Second-order bounds on the occupation of 5π in triplet GaN

GaN has a bond of 2.02 Å, with z pointing from Ga to N. Ĥ is the Coulomb Hamiltonian of 8 electrons (30 more are frozen) in 8 orbitals: 8σ² 9σ² 10σ² 4π² of Hartree–Fock (ROHF) in cc-pVTZ, and the 3 virtual combinations closest to the STO-3G space. Its rounded integrals define a finite-basis problem, not the continuum one. Energies are in Eh, with totals counted from E(ROHF) = −1977.678 Eh. The spin-averaged Fock levels are 8σ −0.932 (85% on N), 9σ −0.479 (51% on Ga), 10σ −0.318 (65% on Ga), 4π −0.148 (95% on N), 5π 0.136 (96% on Ga) and 11σ 0.341 (72% on Ga). Percentages are uncertified weights of orbitals on atoms and, below, of vectors in excitations i → a of the ROHF determinant (only the largest are listed).

ψ is the lowest of 584 ³A₂ states (in C₂v), and A is the occupation of 5π, the number of electrons in that shell. Operators are projected on these states. Enclose ⟨A⟩ in ψ with a width quadratic in the error of the trial states φ: configuration interaction truncated by excitation rank. A sharp floor under the second level may be used. Bounds are rounded outwards. Widths are taken from the printed bounds; other table entries, intermediate steps and diagnostics use unrounded values.

As exceptions, shares of the width and ratios quoted in the text come from the printed numbers. The bound s on the sine of φ's angle to ψ is rounded up.

The one-electron matrix of A has the rounded eigenvalues 0 (×6), 1 (×2). Filling the unrounded ones from either end with 5 up spins and 3 down spins gives A₋ = 0 ≤ A ≤ A₊ = 4. The second ³A₂ level (69% 10σ² → 4π 5π), rounded down, is β = 0.160. A verified Cholesky factorization of Ĥ − β plus a rank-one term proves that only ψ lies below it (this step needs the whole matrix, and is not timed below). Let E and a be the means in φ, r = (Ĥ − E)φ, σ = ‖r‖ and f = (A − a)φ. By Temple and Eckart, the sine of φ's angle to ψ is at most s = σ/√(σ² + (β − E)²).

For x ⊥ φ, subtracting [Ĥ, |x⟩⟨φ| − |φ⟩⟨x|] from A leaves ⟨A⟩ unchanged since ψ is an eigenstate (the hypervirial theorem). In φ, the mean becomes a′ = a − 2⟨r, x⟩ and the spread ρ = ‖f − Kx‖, where K is Ĥ − E projected off φ. Splitting ψ along and across φ then puts ⟨A⟩ between a′ ∓ 2sρ + s²(A∓ − a′ ∓ 2σ‖x‖), and solving Kx ≈ f removes the term linear in s.

CISDTQ has E = −0.0443 and σ = 0.005497, so s = 0.005497/√(0.005497² + 0.2043²) < 0.0270. It has a = 0.07499, ‖f‖ = 0.3641 and ⟨r, f⟩ = 0. On f, K has mean 0.63942 and root mean square 0.66998, so the best multiple is x = (0.63942/0.66998²) f = 1.42 f, with ρ = 0.3641×√(1 − (0.63942/0.66998)²) ≈ 0.109. With x minimizing ρ among m vectors f, Kf, …:
m | ms | ρ | ‖x‖ | a′ | 2sρ | lower | upper
0 | – | 0.364 | 0 | 0.07499 | 0.0196 | 0.055 | 0.098
1 | 1 | 0.109 | 0.519 | 0.07499 | 0.00585 | 0.069 | 0.084
2 | 3 | 0.0595 | 0.585 | 0.07513 | 0.00320 | 0.0718 | 0.0812
4 | 4 | 0.0236 | 0.628 | 0.07505 | 0.00127 | 0.0737 | 0.0792
8 | 6 | 0.00485 | 0.644 | 0.07507 | 0.000261 | 0.0747 | 0.0782
16 | 8 | 0.000119 | 0.646 | 0.07507 | 6.40×10⁻⁶ | 0.0750 | 0.0780

At m = 16 the bounds are 0.07507 − 6.40×10⁻⁶ − 0.000724×(0.075 + 0.0071) and 0.07507 + 6.40×10⁻⁶ + 0.000724×(3.925 + 0.0071). The two terms in ρ are then 0.43% of the width, against 91% at m = 0. The last x is 37% 10σ² → 5π², 31% 9σ 10σ → 5π² and 8.6% 9σ² → 5π², and its largest contributions to a′ − a are 4.1×10⁻⁵ (9σ² 10σ² 4π → 5π³ 11σ²), 8.8×10⁻⁶ (8σ² 9σ 10σ² → 4π 5π³ 11σ) and 6.2×10⁻⁶ (8σ 9σ² 10σ² → 4π 5π³ 11σ).

Diagonalization gives 0.075084, from which these errors are counted. Each row uses the first m within 15% of its best width, and the last column divides its width by 0.0751, the distance from ROHF's 0 to the uncertified true 0.0751 (A₋ or A₊ marks a bound no better than that):
φ | dimension | σ | s | error of a | of the last a′ | width at m = 0 | m used | lower | upper | relative width
ROHF | 1 | 0.193 | 0.770 | −0.075 | −0.075 | 2.4 | 0 | A₋ | 2.4 | 32
CIS | 12 | 0.189 | 0.758 | −0.075 | −0.076 | 2.4 | 0 | A₋ | 2.4 | 32
CISD | 91 | 0.0545 | 0.261 | −0.0076 | −0.0025 | 0.52 | 4 | 0.04 | 0.36 | 4.3
CISDT | 280 | 0.0367 | 0.178 | −0.0044 | −0.0011 | 0.33 | 4 | 0.06 | 0.21 | 2.0
CISDTQ | 496 | 0.00550 | 0.0270 | −9.2×10⁻⁵ | −1.6×10⁻⁵ | 0.043 | 16 | 0.0750 | 0.0780 | 0.040
CISDTQ5 | 580 | 0.000564 | 0.00277 | −5.6×10⁻⁷ | −9.1×10⁻⁸ | 0.0042 | 16 | 0.075083 | 0.075115 | 0.00043

For ROHF and CIS the commutator gains less than 15%. From CIS to CISDTQ5, s falls 270-fold, the plain width 570-fold and the corrected one 75000-fold. The largest changes of occupation from ROHF are 8σ −0.010, 9σ −0.038, 10σ −0.060, 5π +0.075 and 11σ +0.037 (uncertified).

Changing Ga–N from 2.02 Å, with new orbitals, CISDTQ5 gives:
Ga–N | ROHF | range | s | m | ρ | a′ | lower | upper
1.80 Å | 0 | [0, 4] | 0.0036 | 16 | 0.00016 | 0.071230 | 0.071227 | 0.071280
2.40 Å | 0 | [0, 4] | 0.0014 | 16 | 0.00019 | 0.0766398 | 0.0766390 | 0.0766479
2.70 Å | 0 | [0, 4] | 0.00077 | 32 | 2.3×10⁻⁷ | 0.0749489 | 0.0749488 | 0.0749512
3.20 Å | 0 | [0, 4] | 0.00047 | 32 | 1.3×10⁻⁶ | 0.0722893 | 0.0722892 | 0.0722902

So ⟨A⟩ is higher at 2.40 Å than at any other value shown.